A sum of squares for a Heisenberg magnet on a tree of seven sites

Site i has spin sᵢ and spin vector Sᵢ (ħ = 1). Enclose the lowest eigenvalue E₀ of
  (a) H = S₁·S₂ + S₂·S₃ + S₃·S₄ + S₃·S₅ + S₅·S₆ + S₅·S₇, with all spins 1/2
  (b) H = 2S₁·S₂ + 3S₂·S₃ + 2S₃·S₄ + 3S₃·S₅ + 3S₅·S₆ + 3S₅·S₇, with all spins 1/2

Bounds are rounded outwards (lower ones down, upper ones up). Percentages come from the rounded numbers as printed.

(a) The aim is to write the energy as a constant plus squares A†A, whose means cannot be negative. Write [i j] for 4Sᵢ·Sⱼ. For spins ½, [i j]² = 3 − 2[i j] and [i j][j k] + [j k][i j] = 2[i k]. H is unchanged by the site permutation (6 7). Average the ground state over the group that this generates, and write ≃ between operators that then have equal means. Let K = 4H ≃ [1 2] + [2 3] + [3 4] + [3 5] + 2[5 6], and take
  A₁ = 2[1 5] + 3[2 5] + 3[3 5] + 4[4 5]
    A₁² = 114 − 8[1 5] + 12[1 2] + 12[1 3] + 16[1 4] − 18[2 5] + 18[2 3] + 24[2 4] − 18[3 5] + 24[3 4] − 32[4 5]
  A₂ = [1 4] + 2[2 4]
    A₂² = 15 − 2[1 4] + 4[1 2] − 8[2 4]
  A₃ = 8 + 4[1 2] + 11[1 3] + 7[2 3]
    A₃² = 622 + 186[1 2] − 10[1 3] + 102[2 3]
  A₄ = 7 + [2 3] + 2[3 4] + [3 5]
    A₄² = 67 + 12[2 3] + 20[3 4] + 12[3 5] + 4[2 4] + 2[2 5] + 4[4 5]
  A₅ = 8 + [3 5] + 2[5 6] + 2[5 7]
    A₅² = 91 + 14[3 5] + 24[5 6] + 24[5 7] + 4[3 6] + 4[3 7] + 8[6 7] ≃ 91 + 14[3 5] + 48[5 6] + 8[3 6] + 8[6 7]
Let W = A₁² + 8A₂² + A₃² + 10A₄² + 10A₅², and compare it with the energy term by term:
operator | coefficient in W | in 240K
[1 2] | 12 + 8·4 + 186 = 230 | 240
[2 3] | 18 + 102 + 10·12 = 240 | 240
[3 4] | 24 + 10·20 = 224 | 240
[3 5] | −18 + 10·12 + 10·14 = 242 | 240
[5 6] | 10·48 = 480 | 480
[1 5] | −8 | 0
[1 3] | 12 − 10 = 2 | 0
[1 4] | 16 + 8·(−2) = 0 | 0
[2 5] | −18 + 10·2 = 2 | 0
[2 4] | 24 + 8·(−8) + 10·4 = 0 | 0
[4 5] | −32 + 10·4 = 8 | 0
[3 6] | 10·8 = 80 | 0
[6 7] | 10·8 = 80 | 0
1 | 114 + 8·15 + 622 + 10·67 + 10·91 = 2436 | 0
So 240K ≃ W − 2436 + 10[1 2] + 16[3 4] − 2[3 5] + 8[1 5] − 2[1 3] − 2[2 5] − 8[4 5] − 80[3 6] − 80[6 7]. As ⟨W⟩ ≥ 0 and each bracket is −3 or 1, 4E₀ ≥ (−2436 − 30 − 48 − 2 − 24 − 2 − 2 − 8 − 80 − 80)/240 = −113/10 = −11.3.

For an upper bound, take 2a + 2b + c − d, where a = (1,2)(3,4)(5,6), b = (1,2)(3,4)(5,7), c = (1,2)(3,5)(4,6), d = (1,4)(2,3)(5,6) are products of singlets (↑↓ − ↓↑)/√2, with the free spin up. Between two of them, Sᵢ·Sⱼ is −3/4 or 3/4 times the overlap if their bonds link i to j in an odd or even number of steps, and otherwise 0. So
  ⟨a|H|a⟩ = (3/4)(−1 − 1 − 1) = −9/4
  ⟨a|b⟩ = 1/2, ⟨a|H|b⟩ = (3/8)(−1 − 1 − 1 − 1) = −3/2
  ⟨a|c⟩ = 1/2, ⟨a|H|c⟩ = (3/8)(−1 − 1 − 1 − 1) = −3/2
  ⟨a|d⟩ = −1/2, ⟨a|H|d⟩ = (−3/8)(−1 − 1 − 1 − 1) = 3/2
  ⟨b|H|b⟩ = (3/4)(−1 − 1 − 1) = −9/4
  ⟨b|c⟩ = 1/4, ⟨b|H|c⟩ = (3/16)(−1 − 1 − 1 − 1 − 1) = −15/16
  ⟨b|d⟩ = −1/4, ⟨b|H|d⟩ = (−3/16)(−1 − 1 − 1 − 1 − 1) = 15/16
  ⟨c|H|c⟩ = (3/4)(−1 − 1) = −3/2
  ⟨c|d⟩ = −1/4, ⟨c|H|d⟩ = (−3/16)(−1 − 1 − 1 − 1 − 1) = 15/16
  ⟨d|H|d⟩ = (3/4)(−1 − 1) = −3/2
and ⟨H⟩ = [4·(−9/4) + 8·(−3/2) + 4·(−3/2) − 4·(3/2) + 4·(−9/4) + 4·(−15/16) − 4·(15/16) − 3/2 − 2·(15/16) − 3/2]/[4 + 8·(1/2) + 4·(1/2) − 4·(−1/2) + 4 + 4·(1/4) − 4·(−1/4) + 1 − 2·(−1/4) + 1] = −435/164 ≤ −2.6524.

Hence −2.825 ≤ E₀ ≤ −2.6524, a gap of 6.5% of the trial energy's depth below the spectrum's mean (at 0). Numerically (uncertified) E₀ ≈ −2.7155, so the lower bound has 63% of the slack.

(b) Average as before. Let K = 4H ≃ 2[1 2] + 3[2 3] + 2[3 4] + 3[3 5] + 6[5 6], and take
  A₁ = [2 3] + [3 4] − [5 6] − [5 7]
    A₁² = 12 − 2[2 3] + 2[2 4] − 2[2 3][5 6] − 2[2 3][5 7] − 2[3 4] − 2[3 4][5 6] − 2[3 4][5 7] − 2[5 6] + 2[6 7] − 2[5 7] ≃ 12 − 2[2 3] + 2[2 4] − 4[2 3][5 6] − 2[3 4] − 4[3 4][5 6] − 4[5 6] + 2[6 7]
  A₂ = 8 + 2[1 2] + [2 3]
    A₂² = 79 + 24[1 2] + 14[2 3] + 4[1 3]
  A₃ = 21 + 2[2 3] + 2[3 4] + 3[3 5] + 4[5 6] + 3[5 7]
    A₃² = 567 + 76[2 3] + 76[3 4] + 108[3 5] + 136[5 6] + 108[5 7] + 8[2 4] + 12[2 5] + 16[2 3][5 6] + 12[2 3][5 7] + 12[4 5] + 16[3 4][5 6] + 12[3 4][5 7] + 24[3 6] + 18[3 7] + 24[6 7] ≃ 567 + 76[2 3] + 76[3 4] + 108[3 5] + 244[5 6] + 8[2 4] + 12[2 5] + 28[2 3][5 6] + 12[4 5] + 28[3 4][5 6] + 42[3 6] + 24[6 7]
Let W = 7A₁² + 3A₂² + A₃²:
operator | in W | in 36K
[1 2] | 3·24 = 72 | 72
[2 3] | 7·(−2) + 3·14 + 76 = 104 | 108
[3 4] | 7·(−2) + 76 = 62 | 72
[3 5] | 108 | 108
[5 6] | 7·(−4) + 244 = 216 | 216
[2 4] | 7·2 + 8 = 22 | 0
[2 3][5 6] | 7·(−4) + 28 = 0 | 0
[3 4][5 6] | 7·(−4) + 28 = 0 | 0
[6 7] | 7·2 + 24 = 38 | 0
[1 3] | 3·4 = 12 | 0
[2 5] | 12 | 0
[4 5] | 12 | 0
[3 6] | 42 | 0
1 | 7·12 + 3·79 + 567 = 888 | 0
So 36K ≃ W − 888 + 4[2 3] + 10[3 4] − 22[2 4] − 38[6 7] − 12[1 3] − 12[2 5] − 12[4 5] − 42[3 6]. Thus 4E₀ ≥ (−888 − 12 − 30 − 22 − 38 − 12 − 12 − 12 − 42)/36 = −89/3 ≥ −29.6667.

For an upper bound, take −4a + 5b − 2c + 2d, where a = (1,4)(2,3)(5,6), b = (1,2)(3,4)(5,7), c = (1,3)(2,4)(6,7), d = (1,2)(3,5)(4,6). So
  ⟨a|H|a⟩ = (3/4)(−3 − 3) = −9/2
  ⟨a|b⟩ = −1/4, ⟨a|H|b⟩ = (−3/16)(−2 − 3 − 2 − 3 − 3) = 39/16
  ⟨a|c⟩ = −1/4, ⟨a|H|c⟩ = (−3/16)(2 − 3 + 2 − 3 + 3) = −3/16
  ⟨a|d⟩ = −1/4, ⟨a|H|d⟩ = (−3/16)(−2 − 3 − 2 − 3 − 3) = 39/16
  ⟨b|H|b⟩ = (3/4)(−2 − 2 − 3) = −21/4
  ⟨b|c⟩ = 1/4, ⟨b|H|c⟩ = (3/16)(−2 + 3 − 2 + 3 − 3) = −3/16
  ⟨b|d⟩ = 1/4, ⟨b|H|d⟩ = (3/16)(−2 − 2 − 3 − 3 − 3) = −39/16
  ⟨c|H|c⟩ = (3/4)(0) = 0
  ⟨c|d⟩ = −1/8, ⟨c|H|d⟩ = (−3/32)(−2 + 3 − 2 − 3 − 3 + 3) = 3/8
  ⟨d|H|d⟩ = (3/4)(−2 − 3) = −15/4
and ⟨H⟩ = [16·(−9/2) − 40·(39/16) + 16·(−3/16) − 16·(39/16) + 25·(−21/4) − 20·(−3/16) + 20·(−39/16) − 8·(3/8) + 4·(−15/4)]/[16 − 40·(−1/4) + 16·(−1/4) − 16·(−1/4) + 25 − 20·(1/4) + 20·(1/4) + 4 − 8·(−1/8) + 4] = −6.7625.

Hence −7.4167 ≤ E₀ ≤ −6.7625, a gap of 9.7% of the trial energy's depth below the spectrum's mean (at 0). Numerically E₀ ≈ −6.9004, so the lower bound has 79% of the slack.